He₂³⁺ at a bond length of 4, lowest σu state: a moment bootstrap for the energy, and which identities to add

An electron moves around two fixed nuclei on the z axis: A, of charge 2, at z = −2, and B, of charge 2, at z = 2. Its distances are a from A and b from B. E is the lowest level with angular momentum 0 about the z axis that is odd in z. In atomic units, without the constant Coulomb energy between A and B,
  H = −∇²/2 + V, with V = −2/a − 2/b.
A large variational calculation gives E ≈ −2.49442 (computed), and the continuum for this symmetry starts at 0. The task is to prove a lower bound without a basis set.

The configurations are |a − b| ≤ 4 ≤ a + b. Let c = (a² + b² − 16)/(2ab), the cosine of the angle between the directions to A and B. Also z = (a² − b²)/8. The lowest state is unique and has no nodes beyond those that its symmetry forces, so it is χ times a function of a and b that is symmetric in a and b, where χ = z. As ∇²χ = 0, ∇²(χf) = χΔf, where Δf = ∇²f + 2∇χ·∇f/χ. Then
  |∇a|² = 1, |∇b|² = 1, ∇a·∇b = c, Δa = 4/(az) + 4/a, Δb = 4/b − 4/(bz).

Let ψ be the lowest state, ⟨X⟩ the mean of X with weight |ψ|², and g = ∇ ln(ψ/χ). For any function f, ⟨f(H − E)⟩ = 0, which after integrating by parts reads
  ⟨f|g|²/2 + f(V − E) − Δf/4⟩ = 0.
For any vector field Y, integrating by parts gives
  ⟨Y·g + div Y/2⟩ = 0,
where div includes the weight |χ|², so that div(h∇v) = ∇h·∇v + hΔv. Here Y and ∇f must stay bounded near the charges, have no jumps, and grow at most like a power, so that no boundary term is left. The bootstrap keeps a few of these identities, forgets that they come from a wave function, and allows any probability distribution of the configuration and of g that satisfies them. The bound is the lowest energy of any allowed distribution. An identity that this distribution already satisfies can't improve it alone. One that it violates may not either, if other distributions tie with it. To prove a bound, add the identities with multipliers, so that f and Y become sums. Completing the square in g gives
  ⟨f(V − E) − Δf/4 + div Y/2 − |Y|²/(2f)⟩ ≤ 0, provided that f ≥ 0.
So if the function in these brackets is nowhere negative with E₀ in place of E, then (E − E₀)⟨f⟩ ≥ 0, and E ≥ E₀. “Proved” means that this was verified rigorously for all configurations by Bernstein subdivision. Proved bounds are rounded down, and the gaps and their percentages come from the bounds and E as printed. Limits are for ε → 0⁺, and a vanishing probability can still add to a mean that is large there. The distributions are rounded, so they meet even the kept identities only to within about 3% of their terms.

Each round scans a list of 16 simple identities for single additions, taking each f with its matching Y. It also looks for groups, by adding all the identities up to some degree and, if they gain, dropping the least useful in turn. It sets aside additions that gain too little, are numerically doubtful, or would bring more than 6 new identities or 17 in all. Of the rest it keeps the one with the largest estimate of ln(old gap/new gap)/(n + 1), even if another has a better bound. Here n is the number of identities added, and the gap is to the computed E. Any other additions shown are picked afterwards, and only if their bounds are worse and don't nearly tie. The tests on the distributions also come afterwards, and play no part in the choice.

Start with (1) and (2):
  (1) f = 1: ⟨|g|²⟩/2 − 2⟨1/a⟩ − 2⟨1/b⟩ − E = 0.
  (2) Y = ∇a + ∇b: ⟨∇a·g⟩ + ⟨∇b·g⟩ + 2⟨1/(az)⟩ − 2⟨1/(bz)⟩ + 2⟨1/a⟩ + 2⟨1/b⟩ = 0.
With f = 1 and Y = 2∇a + 2∇b, E ≥ −8 is proved, which leaves a gap of 5.5 to the computed E.
The allowed distribution with the lowest energy is about this one (computed), which no wave function has:
  probability 1 at a = 1/ε + 4, b = 1/ε (far away, on the axis, on the side of B), with g = −2∇a − 2∇b
  probability 8ε at a = 4 + ε, b = ε (at B), with g = −2∇a − 2∇b

Round 1. Some of the candidate identities, tested on this distribution with E = −8:
  (3) f = a + b: ⟨(a + b)|g|²⟩/2 − ⟨1/(az)⟩ + ⟨1/(bz)⟩ − ⟨1/a⟩ − ⟨1/b⟩ − 4 − 2⟨a/b⟩ − 2⟨b/a⟩ − E⟨a + b⟩ = 0.
    Here the left side tends to +∞.
  (4) Y = a∇b + b∇a: ⟨b∇a·g⟩ + ⟨a∇b·g⟩ − 2⟨a/(bz)⟩ + 2⟨b/(az)⟩ + 2⟨a/b⟩ + 2⟨b/a⟩ + ⟨c⟩ = 0.
    Here the left side tends to −∞.
Adding identities to those kept so far would give (computed):
  (3) and (4): E ≥ −2.7
Keep (3) and (4). Leaving one of them out would give, for example (computed):
  (3) alone: E ≥ −6.3
With f = 1 + 2.7a + 2.7b and Y = (6.62 + 5b)∇a + (6.62 + 5a)∇b, E ≥ −2.654 is proved, which leaves a gap of 0.16.
The allowed distribution with the lowest energy is about this one (computed), which no wave function has:
  probability 0.56 at a = 4.59, b = 0.59 (on the axis, on the side of B), with g = −0.639∇a − 1.97∇b
  probability 0.44 at a = 3.665, b = 0.335 (between A and B, on the side of B), with g = −0.703∇a − 2.11∇b

Round 2. Some of the candidate identities, tested on this distribution with E = −2.654:
  (5) f = a³ + b³: ⟨(a³ + b³)|g|²⟩/2 − 3⟨a/z⟩ + 3⟨b/z⟩ − 9⟨a⟩/2 − 9⟨b⟩/2 − 2⟨a³/b⟩ − 2⟨a²⟩ − 2⟨b³/a⟩ − 2⟨b²⟩ − E⟨a³ + b³⟩ = 0.
    Here the left side is 206 − 6 + 0.6 − 19 − 2 − 313 − 35 − 0.06 − 0.5 + 202 ≈ 33.
  (6) Y = a³∇b + b³∇a: ⟨b³∇a·g⟩ + ⟨a³∇b·g⟩ − 2⟨a³/(bz)⟩ + 2⟨b³/(az)⟩ + 2⟨a³/b⟩ + 2⟨b³/a⟩ + 3⟨a²c⟩/2 + 3⟨b²c⟩/2 = 0.
    Here the left side is −0.3 − 172 − 149 + 0.02 + 313 + 0.06 + 9 + 0.2 ≈ 1.0.
  (7) Y = a³∇a + b³∇b: ⟨a³∇a·g⟩ + ⟨b³∇b·g⟩ + 2⟨a²/z⟩ − 2⟨b²/z⟩ + 7⟨a²⟩/2 + 7⟨b²⟩/2 = 0.
    Here the left side is −111 − 0.3 + 16 − 0.2 + 62 + 0.9 ≈ −33.
  (8) Y = a∇a + b∇b: ⟨a∇a·g⟩ + ⟨b∇b·g⟩ + 5 = 0.
    Here the left side is −4.44 − 1.07 + 5.00 ≈ −0.51.
  (9) f = a²b + ab²: ⟨(a²b + ab²)|g|²⟩/2 + ⟨a²/(bz)⟩ + 2⟨a/z⟩ − ⟨b²/(az)⟩ − 2⟨b/z⟩ − ⟨a²/b⟩ − 5⟨a⟩/2 − ⟨b²/a⟩ − 5⟨b⟩/2 − 2⟨a²⟩ − 4⟨ab⟩ − ⟨ac⟩ − 2⟨b²⟩ − ⟨bc⟩ − E⟨a²b + ab²⟩ = 0.
    Here the left side is 28.9 + 18.3 + 3.9 − 0.02 − 0.4 − 37.6 − 10.5 − 0.06 − 1.2 − 35.4 − 8.2 − 1.0 − 0.5 − 0.2 + 26.6 ≈ −17.4.
  (10) Y = a²b∇b + ab²∇a: ⟨ab²∇a·g⟩ + ⟨a²b∇b·g⟩ − 2⟨a²/z⟩ + 2⟨b²/z⟩ + 5⟨a²⟩/2 + 5⟨b²⟩/2 + 2⟨abc⟩ = 0.
    Here the left side is −2.1 − 20.9 − 16.2 + 0.2 + 44.3 + 0.6 + 2.0 ≈ 7.9.
  (11) Y = a²b∇a + ab²∇b: ⟨a²b∇a·g⟩ + ⟨ab²∇b·g⟩ + 6⟨ab⟩ + ⟨a²c⟩/2 + ⟨b²c⟩/2 = 0.
    Here the left side is −15.4 − 2.6 + 12.3 + 2.9 + 0.07 ≈ −2.7.
Adding identities to those kept so far would give (computed):
  (5), (6) and (7): E ≥ −2.533
  (8): E ≥ −2.594
  (9), (10) and (11): E ≥ −2.523
Keep (9), (10) and (11). Leaving one of them out would give, for example (computed):
  (9) and (10) alone: E ≥ −2.650
  (9) and (11) alone: no gain (meaning under about 1% of what is left to gain)
With f = 1 + 0.668a + 0.668b and Y = (2.28 + 1.35b − 0.056a²b + 0.056ab²)∇a + (2.28 + 1.35a + 0.056a²b − 0.056ab²)∇b, E ≥ −2.524 is proved, which leaves a gap of 0.030.

Round 3. Some of the candidate identities:
  (12) f = a² + b²: ⟨(a² + b²)|g|²⟩/2 − 5 − 2⟨a²/b⟩ − 2⟨a⟩ − 2⟨b²/a⟩ − 2⟨b⟩ − E⟨a² + b²⟩ = 0.
  (13) Y = a²∇b + b²∇a: ⟨b²∇a·g⟩ + ⟨a²∇b·g⟩ − 2⟨a²/(bz)⟩ + 2⟨b²/(az)⟩ + 2⟨a²/b⟩ + 2⟨b²/a⟩ + ⟨ac⟩ + ⟨bc⟩ = 0.
  (14) Y = a²∇a + b²∇b: ⟨a²∇a·g⟩ + ⟨b²∇b·g⟩ + 2⟨a/z⟩ − 2⟨b/z⟩ + 3⟨a⟩ + 3⟨b⟩ = 0.
  (15) f = ab: ⟨ab|g|²⟩/2 + ⟨a/(bz)⟩ − ⟨b/(az)⟩ − ⟨a/b⟩ − ⟨b/a⟩ − 2⟨a⟩ − 2⟨b⟩ − ⟨c⟩/2 − E⟨ab⟩ = 0.
  (16) Y = ab∇a + ab∇b: ⟨ab∇a·g⟩ + ⟨ab∇b·g⟩ − 2⟨a/z⟩ + 2⟨b/z⟩ + ⟨a(5 + c)⟩/2 + ⟨b(5 + c)⟩/2 = 0.
Adding identities to those kept so far would give (computed):
  (12), (13) and (14): E ≥ −2.5204
  (15) and (16): E ≥ −2.5121
  (8): no gain
Keep (15) and (16). Leaving one of them out would give, for example (computed):
  (15) alone: E ≥ −2.5216
  (16) alone: no gain
With f = 1 + 1.502a + 1.502b − 0.7ab + 0.0271a²b + 0.0271ab² and Y = (4.187 + 2.35b − 0.7ab + 0.04a²b + 0.02ab²)∇a + (4.187 + 2.35a − 0.7ab + 0.02a²b + 0.04ab²)∇b, E ≥ −2.5127 is proved, which leaves a gap of 0.018.
The allowed distribution with the lowest energy is about this one (computed), which no wave function has:
  probability 0.70997 at a = 4.13, b = 0.9 (on the side of B), with g = −0.678∇a − 1.82∇b
  probability 0.19 at a = 3.71, b = 0.29 (between A and B, on the side of B), with g = −0.672∇a − 1.92∇b
  probability 0.1 at a = 4.29, b = 0.29 (on the axis, on the side of B), with g = −0.589∇a − 1.89∇b
  probability 0.00003 at a = 24, b = 20 (on the axis, on the side of B), with g = −1.21∇a − 1.12∇b
  probability 0.22ε at a = 4 + ε, b = ε (at B), with g = −0.597∇a − 1.94∇b

Round 4. Some of the candidate identities, tested on this distribution with E = −2.5127:
  (8) as above.
    Here the left side is −3.51 − 1.41 + 5.00 ≈ 0.08.
  (12) as above.
    Here the left side is 35.7 − 5.0 − 64.7 − 8.1 − 0.3 − 1.4 + 43.2 ≈ −0.6.
  (13) as above.
    Here the left side is −0.7 − 32.0 − 32.9 + 0.1 + 64.7 + 0.3 + 0.5 + 0.1 ≈ 0.1.
  (14) as above.
    Here the left side is −15.1 − 1.2 + 4.1 − 0.7 + 12.2 + 2.2 ≈ 1.5.
Adding identities to those kept so far would give (computed):
  (8), (12), (13) and (14): E ≥ −2.5062
  (13): E ≥ −2.5102
  (14): E ≥ −2.5105
Keep (8), (12), (13) and (14). With f = 1 + 3.16a + 3.16b − 0.09a² − 1.36ab − 0.09b² + 0.0524a²b + 0.0524ab² and Y = (8.6408 − 0.57a + 3.44b + 0.07a² − ab + 0.08b² + 0.02a²b + 0.02ab²)∇a + (8.6408 + 3.44a − 0.57b + 0.08a² − ab + 0.07b² + 0.02a²b + 0.02ab²)∇b, E ≥ −2.5067 is proved, which leaves a gap of 0.012.
One more round was tried, but did not end in a better proved bound.

With 13 identities, the gap is 0.22% of the first one, and 0.49% of the binding energy.